Three protons and four neutrons in the 0h11/2 shell with a schematic force: bounds on the lowest I = 7/2, T = 1/2 level

Three protons and four neutrons occupy one j = 11/2 orbit, a finite basis of 24 states. In MeV,
H = 2 n₀ − n₁ − n₂ + 2 n₄ − 2 n₅ + n₆ − 2 n₇ + n₈ − 3 n₉ + 2 n₁₀,
where n_J counts the pairs of angular momentum J = 0, …, 11 (isospin 1 for even J, 0 for odd). Bound E, the lowest of the 128 levels with total spin I = 7/2 and isospin T = 1/2.

Bounds are rounded outwards (lower ones down, upper ones up), and the certificate's collected terms down. Gaps and percentages come from the printed numbers.

⟨H⟩ depends only on the mean n_J ≥ 0, so minimizing it under any conditions that every state obeys bounds E from below. There are 7·6/2 = 21 pairs, so E ≥ 21·(−3) = −63. Written as a sum over pairs, T² fixes Y = n₀ + n₂ + n₄ + n₆ + n₈ + n₁₀ at T(T + 1)/2 + 3·7·5/8 = 27/2. Likewise I² fixes X = 2 n₁ + 6 n₂ + 12 n₃ + 20 n₄ + 30 n₅ + 42 n₆ + 56 n₇ + 72 n₈ + 90 n₉ + 110 n₁₀ + 132 n₁₁ at I(I + 1) + 7·5·j(j + 1) = 63/4 + 5005/4 = 1267. These sum rules give −21.26, at n₂ ≈ 8.59, n₉ = 15/2 and n₁₀ ≈ 4.91.

The square of the rank-k multipole operator (k = 2, …, 11) can't be negative. Recoupled into pairs, it is G_k = 7 + 2 Σ R_k(J) n_J ≥ 0, with R_k(J) = −12(−1)^J{11/2 11/2 J; 11/2 11/2 k} (a 6j symbol). The isovector one (k ≥ 1) is G′_k = 21 + 2 (Σ_(J even) − 3 Σ_(J odd)) R_k(J) n_J ≥ 0. The SO(5) quasi-spin Casimir gives n₀ = [(7 − v)(23 − v)/4 + t(t + 1) − 3/4]/12 at seniority v and reduced isospin t. State counting allows (v, t) = (3, 3/2), (3, 1/2), (5, 3/2), (5, 1/2) and (7, 1/2), with n₀ = 23/12, 5/3, 1, 3/4 and 0, so n₀ ≤ 23/12.

Of these 22 inequalities the minimum violates five. Each step imposes the violated one that raises the bound most. Only the closest runners-up are named, and bounds come from the unrounded minima.
1. G₃ = 7 − (6006 n₀ + 4998 n₁ + 3198 n₂ + 1006 n₃ − 1058 n₄ − 2450 n₅ − 2730 n₆ − 1722 n₇ + 294 n₈ + 2358 n₉ + 2574 n₁₀ − 2178 n₁₁)/3003 is −12.2 there. Imposing G₃ ≥ 0 gives E ≥ −16.89, at n₂ ≈ 3.942, n₆ ≈ 3.995, n₈ ≈ 5.563 and n₉ = 15/2. In its place, G′₆ (which was −2.5) would give −19.98, G₁₁ (which was −3.4) would give −20.53 and G₈ (which was −0.68) would give −20.57.
2. G₈ = 7 + (92378 n₀ − 646 n₁ − 47158 n₂ + 4522 n₃ + 36499 n₄ − 15485 n₅ − 25365 n₆ + 36411 n₇ − 22287 n₈ + 7681 n₉ − 1463 n₁₀ + 121 n₁₁)/46189 is −0.66 there. Imposing G₈ ≥ 0 gives E ≥ −16.12, at n₀ ≈ 0.207, n₂ ≈ 3.66, n₆ ≈ 4.12, n₈ ≈ 5.52 and n₉ = 15/2. In its place, G₂ (which was −0.83) would give −16.65 and G′₁ (which was −1.1) would give −16.69.
3. G₂ = 7 + (10010 n₀ + 9170 n₁ + 7562 n₂ + 5330 n₃ + 2690 n₄ − 70 n₅ − 2590 n₆ − 4438 n₇ − 5110 n₈ − 4030 n₉ − 550 n₁₀ + 6050 n₁₁)/5005 is −0.86 there. Imposing G₂ ≥ 0 gives E ≥ −15.98, at n₂ ≈ 3.88, n₄ ≈ 0.336, n₆ ≈ 4.12, n₈ ≈ 4.72, n₉ = 15/2 and n₁₀ ≈ 0.447. In its place, G′₁ (which was −1.1) would give −16.10.
4. G′₁ = 21 − (286 n₀ − 834 n₁ + 262 n₂ − 714 n₃ + 206 n₄ − 498 n₅ + 118 n₆ − 186 n₇ − 2 n₈ + 222 n₉ − 154 n₁₀ + 726 n₁₁)/143 is −1.1 there. Imposing G′₁ ≥ 0 gives E ≥ −15.92, at n₂ ≈ 3.97, n₄ ≈ 0.194, n₆ ≈ 3.96, n₇ ≈ 0.285, n₈ ≈ 4.83, n₉ ≈ 7.22 and n₁₀ ≈ 0.544.
Now all 22 hold. For a certificate, subtract the conditions with rounded multipliers, collect terms, and give all 21 pairs the lowest coefficient:
H ≥ H − 0.567 G₃ − 1.16 G₈ − 0.182 G₂ − 0.0491 G′₁ − 4.65 (Y − 27/2) − 0.0181 (X − 1267)
≥ 71.3136 − 4.1018 n₀ − 0.6962 n₁ − 4.1555 n₂ − 0.5798 n₃ − 4.1555 n₄ − 2.7852 n₅ − 4.1540 n₆ − 4.1557 n₇ − 4.1529 n₈ − 4.1540 n₉ − 4.1512 n₁₀ − 2.7742 n₁₁
≥ 71.3136 − 21·4.1557 ≥ −15.96. The unrounded certificate, which isn't printed, proves the stronger −15.92.
Leaving out one group at a time, the linear program falls to −19.93 without the odd-rank G_k, to −16.69 without the even-rank G_k and to −15.98 without the G′_k, and can spare seniority.

Trial states in this sector bound E from above. One of greatest G₂, with n_J ≈ 0.52, 1.09, 2.92, 0.96, 3.13, 1.22, 1.26, 0.65, 0.90, 0.34, 4.77, 3.23, gives E ≤ 10.23. The best I = 7/2, T = 1/2 vector in 4,858 determinants (0.6 s), with n_J ≈ 0.19, 0.07, 2.31, 0.33, 1.86, 0.77, 3.19, 1.89, 3.11, 4.09, 2.84, 0.33, gives E ≤ −3.90. The best vector's excess of 12.06 MeV over −15.96 comes from the certificate's terms (multiplier times value in the unrounded state), led by 1.16·5.10 for G₈ (49%), 0.567·3.49 for G₃ (16%), 3.5759·0.333 for n₃ (10%), 1.3705·0.772 for n₅ (9%) and 0.0491·13.4 for G′₁ (5%).

For O of the form a†a†a† (T1) or a†a†a (T2), the three-body terms of O†O + OO† ≥ 0 cancel, which leaves 61 matrix conditions on the n_J, of size ≤ 12. Step 4 violates 25, above all T2 at rank 21/2 and isospin 1/2. That one implies 97 n₀ − 6 n₁ − 28 n₂ + 32 n₃ + 40 n₄ − 12 n₅ − 3 n₆ + 65 n₇ − 6 n₈ − 4 n₉ + 13 n₁₀ + 28 n₁₁ ≥ 0, where step 4 has −148, and this cut alone gives −13.83. With all 61, a minimum (uncertified) has n_J ≈ 0.08, 0.00, 3.56, 0.00, 0.92, 0.17, 3.79, 2.26, 2.28, 5.07, 2.87, 0.00.
conditions | E ≥ | gap | time
sum rules | −21.26 | 159% | <1 ms
linear program | −15.92 | 110% | 4 ms
+ T1 | −15.92 | 110% | 40 ms
+ T2 | −9.82 | 54% | 0.1 s
Gaps to the upper bound are shares of the 10.93 MeV of binding below 7.03, the mean energy of all T = 1/2 states. So −9.82 ≤ E ≤ −3.90 MeV, with the lower bound from the T2 row, whose own certificate isn't printed.

Adding ⟨H⟩ ≤ −3.9 and extremizing each n_J encloses its mean in the true lowest state.
J | linear program | + T1, T2
0 | 0.00 to 1.92 | 0.00 to 1.92
1 | 0.00 to 2.79 | 0.00 to 1.58
2 | 0.14 to 7.09 | 0.89 to 5.01
3 | 0.00 to 2.85 | 0.00 to 1.61
4 | 0.00 to 6.34 | 0.00 to 4.32
5 | 0.00 to 6.00 | 0.00 to 3.70
6 | 0.00 to 11.52 | 0.00 to 8.33
7 | 0.00 to 7.02 | 0.01 to 4.79
8 | 0.00 to 11.60 | 0.00 to 9.32
9 | 0.00 to 7.39 | 1.02 to 6.33
10 | 0.00 to 7.75 | 0.00 to 5.96
11 | 0.00 to 3.95 | 0.00 to 2.66